A rank-one comparison for the transverse-field Ising model on a graph of six sites and eight bonds

Each site has a spin ½ with Pauli matrices X, Y, Z, and a string is a product of these. Enclose the lowest eigenvalue E₀ of
  (a) H = 2Z₁Z₂ + Z₁Z₃ + 2Z₂Z₃ + 2Z₂Z₄ + 2Z₃Z₄ + Z₃Z₅ + 2Z₄Z₅ + 2Z₄Z₆ − 4X₁ − 4X₂ − 4X₃ − 3X₄ − 4X₅ − 4X₆
  (b) H = 2Z₁Z₂ + Z₁Z₃ + 2Z₂Z₃ + Z₂Z₄ + Z₃Z₄ + 2Z₃Z₅ + 2Z₄Z₅ + 2Z₄Z₆ − 2X₁ − 3X₂ − 3X₃ − 3X₄ − 3X₅ − 3X₆
  (c) H = 2Z₁Z₂ + 2Z₁Z₃ + 2Z₂Z₃ + 2Z₂Z₄ + 2Z₃Z₄ + 2Z₃Z₅ + 2Z₄Z₅ + 2Z₄Z₆ − 5X₁ − 5X₂ − 5X₃ − 5X₄ − 5X₅ − 5X₆

Bounds, including intermediate ones, are rounded outwards (lower ones down, upper ones up). Percentages come from the rounded numbers as printed.

(a) Write H = T + V, with T the field. Flipping all spins changes neither. In the Z basis and in binary order from all up, with the first spin kept up, V = 14, 10, 8, 4, −2, 2, 0, 4, 2, −2, 0, −4, −6, −2, 0, 4, 2, −2, −4, −8, −6, −2, −4, 0, −2, −6, −4, −8, −2, 2, 4, 8. Adding the two minima gives E₀ ≥ −23 − 8 = −31.

By Perron–Frobenius the ground state is even under that flip, and an even excitation of T's ground state φ reverses at least two X's. In the even sector, T's lowest level is −23 and its next is Δ = 2(3 + 4) = 14 higher, so there T ≥ −9 − 14|φ⟩⟨φ|. With D = V + 15.58, this gives H + 24.58 ≥ D − Δ|φ⟩⟨φ|. As D is positive, the right side is nonnegative just when ⟨φ|D⁻¹|φ⟩ ≤ 1/Δ, and φ weights all configurations equally. Counting equal values of V together, 32⟨φ|D⁻¹|φ⟩ is
  2/7.58 + 3/9.58 + 4/11.58 + 7/13.58 + 4/15.58 + 4/17.58 + 4/19.58 + 2/23.58 + 1/25.58 + 1/29.58 ≤ 2.2842 ≤ 32/14,
which proves E₀ ≥ −24.58.

For an upper bound, start from the state with X₁ = X₂ = X₃ = X₄ = X₅ = X₆ = 1. With c = cos θ and s = sin θ, U = exp(iθG/2) has U†PU = cP + i·sPG if P anticommutes with G. Apply U in turn for
  G = Y₄Z₅, c₁ = 24/25, s₁ = −7/25
  G = Z₄Y₆, c₂ = 24/25, s₂ = −7/25
  G = Y₂Z₄, c₃ = 24/25, s₃ = −7/25
  G = Y₁Z₂, c₄ = 24/25, s₄ = −7/25
Only products of the fixed strings have nonzero means in the starting state, so ⟨Z₁Z₂⟩ = s₄ = −7/25, ⟨Z₁Z₃⟩ = ⟨Z₂Z₃⟩ = ⟨Z₃Z₄⟩ = ⟨Z₃Z₅⟩ = 0, ⟨Z₂Z₄⟩ = s₃ = −7/25, ⟨Z₄Z₅⟩ = s₁ = −7/25, ⟨Z₄Z₆⟩ = s₂ = −7/25, ⟨X₁⟩ = c₄ = 24/25, ⟨X₂⟩ = c₃c₄ = 576/625, ⟨X₃⟩ = 1, ⟨X₄⟩ = c₁c₂c₃ = 13824/15625, ⟨X₅⟩ = c₁ = 24/25, ⟨X₆⟩ = c₂ = 24/25. This gives ⟨H⟩ = 2·(−7/25) + 2·(−7/25) + 2·(−7/25) + 2·(−7/25) − 4·(24/25) − 4·(576/625) − 4 − 3·(13824/15625) − 4·(24/25) − 4·(24/25) ≤ −24.1006.

Hence −24.58 ≤ E₀ ≤ −24.1006, a gap of 44% of the trial energy's depth below the lowest level of the field alone (at −23). Numerically (uncertified) E₀ ≈ −24.4678, so the upper bound has 77% of the slack.

(b) Now V = 13, 9, 5, 1, 1, 5, 1, 5, 1, −3, 1, −3, −7, −3, 1, 5, 3, −1, −5, −9, −5, −1, −5, −1, −1, −5, −1, −5, −5, −1, 3, 7. Adding the two minima gives E₀ ≥ −17 − 9 = −26.

In the even sector, T's lowest level is −17 and its next is Δ = 2(2 + 3) = 10 higher, so there T ≥ −7 − 10|φ⟩⟨φ|. With D = V + 12.1, this gives H + 19.1 ≥ D − Δ|φ⟩⟨φ|. Then 32⟨φ|D⁻¹|φ⟩ is
  1/3.1 + 1/5.1 + 6/7.1 + 3/9.1 + 6/11.1 + 6/13.1 + 2/15.1 + 4/17.1 + 1/19.1 + 1/21.1 + 1/25.1 ≤ 3.1980 ≤ 32/10,
which proves E₀ ≥ −19.1.

For an upper bound, take these blocks side by side (unnormalized, with Z = 1 on ↑):
  2|↑↑↑⟩ + 3|↑↑↓⟩ + 4|↑↓↑⟩ + 3|↑↓↓⟩ + 3|↓↑↑⟩ + 4|↓↑↓⟩ + 3|↓↓↑⟩ + 2|↓↓↓⟩ on sites 1, 2 and 3, with ⟨X₁⟩ = ⟨X₃⟩ = 18/19, ⟨X₂⟩ = 17/19, ⟨Z₂⟩ = ⟨Z₃⟩ = 0, ⟨Z₁Z₂⟩ = ⟨Z₂Z₃⟩ = −6/19, ⟨Z₁Z₃⟩ = 1/19
  3|↑↑↑⟩ + 4|↑↑↓⟩ + 4|↑↓↑⟩ + 6|↑↓↓⟩ + 6|↓↑↑⟩ + 4|↓↑↓⟩ + 4|↓↓↑⟩ + 3|↓↓↓⟩ on sites 4, 5 and 6, with ⟨X₄⟩ = 68/77, ⟨Z₄⟩ = ⟨Z₅⟩ = 0, ⟨X₅⟩ = ⟨X₆⟩ = 72/77, ⟨Z₄Z₅⟩ = ⟨Z₄Z₆⟩ = −27/77
A term's mean is the product of its parts' means in the blocks. This gives ⟨H⟩ = 2·(−6/19) + 1/19 + 2·(−6/19) + 2·(−27/77) + 2·(−27/77) − 2·(18/19) − 3·(17/19) − 3·(18/19) − 3·(68/77) − 3·(72/77) − 3·(72/77) ≤ −18.2939.

Hence −19.1 ≤ E₀ ≤ −18.2939, a gap of 62% of the trial energy's depth below the lowest level of the field alone (at −17). Numerically E₀ ≈ −18.6938, so the lower bound has 50% of the slack.

(c) Now V = 16, 12, 8, 4, 0, 4, 0, 4, 0, −4, 0, −4, −8, −4, 0, 4, 4, 0, −4, −8, −4, 0, −4, 0, −4, −8, −4, −8, −4, 0, 4, 8. Adding the two minima gives E₀ ≥ −30 − 8 = −38.

In the even sector, T's lowest level is −30 and its next is Δ = 2(5 + 5) = 20 higher, so there T ≥ −10 − 20|φ⟩⟨φ|. With D = V + 21.37, this gives H + 31.37 ≥ D − Δ|φ⟩⟨φ|. Then 32⟨φ|D⁻¹|φ⟩ is
  4/13.37 + 9/17.37 + 9/21.37 + 6/25.37 + 2/29.37 + 1/33.37 + 1/37.37 ≤ 1.5998 ≤ 32/20,
which proves E₀ ≥ −31.37.

For an upper bound, take these blocks side by side:
  2|↑↑↑⟩ + 3|↑↑↓⟩ + 3|↑↓↑⟩ + 3|↑↓↓⟩ + 3|↓↑↑⟩ + 3|↓↑↓⟩ + 3|↓↓↑⟩ + 2|↓↓↓⟩ on sites 1, 2 and 3, with ⟨X₁⟩ = ⟨X₂⟩ = ⟨X₃⟩ = 30/31, ⟨Z₂⟩ = ⟨Z₃⟩ = 0, ⟨Z₁Z₂⟩ = ⟨Z₁Z₃⟩ = ⟨Z₂Z₃⟩ = −5/31
  4|↑↑↑⟩ + 5|↑↑↓⟩ + 5|↑↓↑⟩ + 6|↑↓↓⟩ + 6|↓↑↑⟩ + 5|↓↑↓⟩ + 5|↓↓↑⟩ + 4|↓↓↓⟩ on sites 4, 5 and 6, with ⟨X₄⟩ = 49/51, ⟨Z₄⟩ = ⟨Z₅⟩ = 0, ⟨X₅⟩ = ⟨X₆⟩ = 50/51, ⟨Z₄Z₅⟩ = ⟨Z₄Z₆⟩ = −10/51
This gives ⟨H⟩ = 2·(−5/31) + 2·(−5/31) + 2·(−5/31) + 2·(−10/51) + 2·(−10/51) − 5·(30/31) − 5·(30/31) − 5·(30/31) − 5·(49/51) − 5·(50/51) − 5·(50/51) ≤ −30.8760.

Hence −31.37 ≤ E₀ ≤ −30.8760, a gap of 56% of the trial energy's depth below the lowest level of the field alone (at −30). Numerically E₀ ≈ −31.3389, so the upper bound has 94% of the slack.